Two protons and nine neutrons in the 0g9/2 shell with a schematic force: bounds on the lowest I = 5/2, T = 7/2 level

Two protons and nine neutrons occupy one j = 9/2 orbit, a finite basis of 20 states. In MeV,
H = −3 n₁ + 3 n₂ − 3 n₃ + 3 n₄ + 2 n₅ − 2 n₆ − 3 n₇ − 3 n₈ + 2 n₉,
where n_J counts the pairs of angular momentum J = 0, …, 9 (isospin 1 for even J, 0 for odd). Bound E, the lowest of the three levels with total spin I = 5/2 and isospin T = 7/2.

Bounds are rounded outwards (lower ones down, upper ones up), and the certificate's collected terms down. Gaps and percentages come from the printed numbers.

⟨H⟩ depends only on the mean n_J ≥ 0, so minimizing it under any conditions that every state obeys bounds E from below. There are 11·10/2 = 55 pairs, so E ≥ 55·(−3) = −165. Written as a sum over pairs, T² fixes Y = n₀ + n₂ + n₄ + n₆ + n₈ at T(T + 1)/2 + 3·11·9/8 = 45. Likewise I² fixes X = 2 n₁ + 6 n₂ + 12 n₃ + 20 n₄ + 30 n₅ + 42 n₆ + 56 n₇ + 72 n₈ + 90 n₉ at I(I + 1) + 11·9·j(j + 1) = 35/4 + 9801/4 = 2459. These sum rules give −138.30, at n₁ = 10, n₆ = 267/10 and n₈ = 183/10.

The square of the rank-k multipole operator (k = 2, …, 9) can't be negative. Recoupled into pairs, it is G_k = 11 + 2 Σ R_k(J) n_J ≥ 0, with R_k(J) = −10(−1)^J{9/2 9/2 J; 9/2 9/2 k} (a 6j symbol). The isovector one (k ≥ 1) is G′_k = 33 + 2 (Σ_(J even) − 3 Σ_(J odd)) R_k(J) n_J ≥ 0. The nine holes form pairs too. In a channel of w = 2J + 1 (singlet) or 3(2J + 1) (triplet) states, reordering the operators counts h_J = n_J + w(1 − 2·11/20) ≥ 0 of them, so n₀ ≥ 3/10, n₁ ≥ 3/10, n₂ ≥ 3/2, n₃ ≥ 7/10, n₄ ≥ 27/10, n₅ ≥ 11/10, n₆ ≥ 39/10, n₇ ≥ 3/2, n₈ ≥ 51/10 and n₉ ≥ 19/10. The SO(5) quasi-spin Casimir gives n₀ = [(11 − v)(15 − v)/4 + t(t + 1) − 63/4]/10 at seniority v and reduced isospin t. State counting allows (v, t) = (3, 3/2) and (3, 1/2), with n₀ = 6/5 and 9/10, so 9/10 ≤ n₀ ≤ 6/5.

Of these 29 inequalities the minimum violates 17. Each step imposes the violated one that raises the bound most. Only the closest runners-up are named, and bounds come from the unrounded minima.
1. Imposing n₉ ≥ 19/10 gives E ≥ −123.23, at n₁ = 81/10, n₆ ≈ 32.27, n₈ ≈ 12.73 and n₉ = 19/10. In its place, n₄ ≥ 27/10 would give −126.78, G′₂ (which was −52) would give −131.44 and n₅ ≥ 11/10 would give −131.78.
2. Imposing n₄ ≥ 27/10 gives E ≥ −111.71, at n₁ = 81/10, n₄ = 27/10, n₆ ≈ 27.59, n₈ ≈ 14.71 and n₉ = 19/10. In its place, G₇ (which was −6.0) would give −112.82, G′₂ (which was −52) would give −116.18 and n₅ ≥ 11/10 would give −116.70.
3. G₇ = 11 − (43758 n₀ − 5746 n₁ − 21216 n₂ + 11424 n₃ + 11288 n₄ − 19176 n₅ + 12597 n₆ − 4603 n₇ + 927 n₈ − 81 n₉)/21879 is −4.77 there. Imposing G₇ ≥ 0 gives E ≥ −103.42, at n₁ = 81/10, n₂ ≈ 2.18, n₄ = 27/10, n₆ ≈ 22.79, n₈ ≈ 17.33 and n₉ = 19/10. In its place, n₅ ≥ 11/10 would give −105.18.
4. G′₂ = 33 + (66 n₀ − 174 n₁ + 43 n₂ − 69 n₃ + n₄ + 57 n₅ − 32 n₆ + 96 n₇ − 12 n₈ − 108 n₉)/33 is −41.4 there. Imposing G′₂ ≥ 0 gives E ≥ −87.67, at n₀ ≈ 7.56, n₁ ≈ 7.45, n₂ ≈ 4.83, n₄ = 27/10, n₇ ≈ 0.649, n₈ ≈ 29.91 and n₉ = 19/10. In its place, G₃ (which was −8.0) would give −91.49.
5. Imposing n₅ ≥ 11/10 gives E ≥ −84.20, at n₀ ≈ 7.27, n₁ = 7, n₂ ≈ 4.38, n₄ = 27/10, n₅ = 11/10, n₆ ≈ 1.55, n₈ ≈ 29.10 and n₉ = 19/10. In its place, G₃ (which was −45) would give −86.13.
6. G₅ = 11 − (858 n₀ + 338 n₁ − 247 n₂ − 387 n₃ − 17 n₄ + 339 n₅ + 104 n₆ − 376 n₇ + 204 n₈ − 36 n₉)/429 is −21.3 there. Imposing G₅ ≥ 0 gives E ≥ −82.77, at n₀ ≈ 0.644, n₁ ≈ 3.29, n₂ ≈ 4.04, n₄ = 27/10, n₅ = 11/10, n₆ ≈ 24.86, n₇ ≈ 3.71, n₈ ≈ 12.76 and n₉ = 19/10. In its place, G₃ (which was −41) would give −82.81.
7. G₆ = 11 + (858 n₀ + 130 n₁ − 416 n₂ − 160 n₃ + 328 n₄ + 104 n₅ − 365 n₆ + 247 n₇ − 75 n₈ + 9 n₉)/429 is −9.51 there. Imposing G₆ ≥ 0 gives E ≥ −76.74, at n₀ ≈ 3.45, n₂ ≈ 6.27, n₃ = 7, n₄ ≈ 2.76, n₅ = 11/10, n₆ ≈ 8.79, n₈ ≈ 23.74 and n₉ = 19/10. In its place, G₂ (which was −7.5) would give −82.38.
8. G₃ = 11 − (6006 n₀ + 4550 n₁ + 2093 n₂ − 555 n₃ − 2429 n₄ − 2709 n₅ − 1120 n₆ + 1568 n₇ + 2940 n₈ − 1764 n₉)/3003 is −14.6 there. Imposing G₃ ≥ 0 gives E ≥ −67.09, at n₀ ≈ 0.617, n₁ ≈ 3.14, n₂ ≈ 3.06, n₃ ≈ 1.25, n₄ ≈ 7.62, n₅ = 11/10, n₆ ≈ 17.00, n₇ ≈ 2.61, n₈ ≈ 16.71 and n₉ = 19/10. In its place, n₀ ≤ 6/5 would give −69.87.
9. Imposing n₀ ≥ 9/10 gives E ≥ −66.54, at n₀ = 9/10, n₁ ≈ 3.05, n₂ ≈ 3.32, n₃ ≈ 0.220, n₄ ≈ 7.08, n₅ = 11/10, n₆ ≈ 18.34, n₇ ≈ 3.73, n₈ ≈ 15.35 and n₉ = 19/10. In its place, G₂ (which was −0.81) would give −66.58.
10. G₂ = 11 + (66 n₀ + 58 n₁ + 43 n₂ + 23 n₃ + n₄ − 19 n₅ − 32 n₆ − 32 n₇ − 12 n₈ + 36 n₉)/33 is −2.69 there. Imposing G₂ ≥ 0 gives E ≥ −65.29, at n₀ = 9/10, n₁ ≈ 2.40, n₂ ≈ 3.32, n₃ ≈ 1.98, n₄ ≈ 7.29, n₅ ≈ 1.54, n₆ ≈ 16.21, n₇ ≈ 2.18, n₈ ≈ 17.28 and n₉ = 19/10. In its place, n₃ ≥ 7/10 would give −66.19.
Now all 29 hold, and n₄ ≥ 27/10, G′₂ and n₅ ≥ 11/10 are no longer tight. For a certificate, subtract the conditions with rounded multipliers, collect terms, and give all 55 pairs the lowest coefficient:
H ≥ H − 4.67 h₉ − 3.1482 G₇ − 0.42087 G₅ − 1.5746 G₆ − 2.1507 G₃ − 5.0321 (n₀ − 9/10) − 0.46431 G₂ − 3.7915 (Y − 45) + 0.033977 (X − 2459)
≥ 15.1244 − 1.4619 n₀ − 1.4619 n₁ − 1.4620 n₂ − 1.4620 n₃ − 1.4620 n₄ − 1.4620 n₅ − 1.4621 n₆ − 1.4619 n₇ − 1.4620 n₈ − 1.4620 n₉
≥ 15.1244 − 55·1.4621 ≥ −65.30. The unrounded certificate, which isn't printed, proves the stronger −65.29.
Leaving out one group at a time, the linear program falls to −81.65 without the even-rank G_k, to −71.71 without the odd-rank G_k, to −68.88 without the hole pairs and to −66.58 without seniority, and can spare the G′_k.

Trial states in this sector bound E from above. One of greatest G₂, with n_J ≈ 1.01, 0.60, 5.92, 1.42, 9.22, 2.20, 12.40, 2.10, 16.46, 3.68, gives E ≤ −29.37. The best I = 5/2, T = 7/2 vector in 32 determinants (90 ms), with n_J ≈ 1.06, 0.46, 5.29, 1.56, 8.94, 2.12, 13.71, 2.66, 16.00, 3.21, gives E ≤ −36.12. The best vector's excess of 29.18 MeV over −65.30 comes from the certificate's terms (multiplier times value in the unrounded state), led by 2.1507·3.86 for G₃ (28%), 3.1482·2.55 for G₇ (28%), 4.67·1.31 for h₉ (21%), 1.5746·2.04 for G₆ (11%) and 0.42087·3.31 for G₅ (5%).

For O of the form a†a†a† (T1) or a†a†a (T2), the three-body terms of O†O + OO† ≥ 0 cancel, which leaves 49 matrix conditions on the n_J, of size ≤ 10. Step 10 violates 19, above all T2 at rank 5/2 and isospin 1/2. That one implies −27 n₀ − 78 n₁ + 55 n₂ − 19 n₃ + 19 n₄ + 80 n₅ − 20 n₆ + 77 n₇ − 11 n₈ − 31 n₉ ≥ 0, where step 10 has −210, and this cut alone gives −62.36. With all 49, a minimum (uncertified) has n_J ≈ 0.90, 1.05, 4.27, 2.55, 8.33, 1.81, 13.68, 2.70, 17.82, 1.90.
conditions | E ≥ | gap | time
sum rules | −138.30 | 1703% | <1 ms
linear program | −65.29 | 486% | 6 ms
+ T1 | −57.36 | 354% | 50 ms
+ T2 | −54.48 | 306% | 0.1 s
Gaps to the upper bound are shares of the 6 MeV spread of the pair energies. So −54.48 ≤ E ≤ −36.12 MeV, with the lower bound from the T2 row, whose own certificate isn't printed.

For 11 nucleons and I = 5/2, each isospin has its own value of Y, and so its own two lower bounds and upper bound:
T | levels | linear program | + T1, T2 | E ≤
1/2 | 80 | −93.04 | −70.77 | −59.19
3/2 | 66 | −87.67 | −67.68 | −55.27
5/2 | 22 | −78.57 | −62.37 | −55.58
7/2 | 3 | −65.29 | −54.48 | −36.12
The best trial state has T = 1/2, but these figures don't exclude T = 3/2 or 5/2 as the lowest.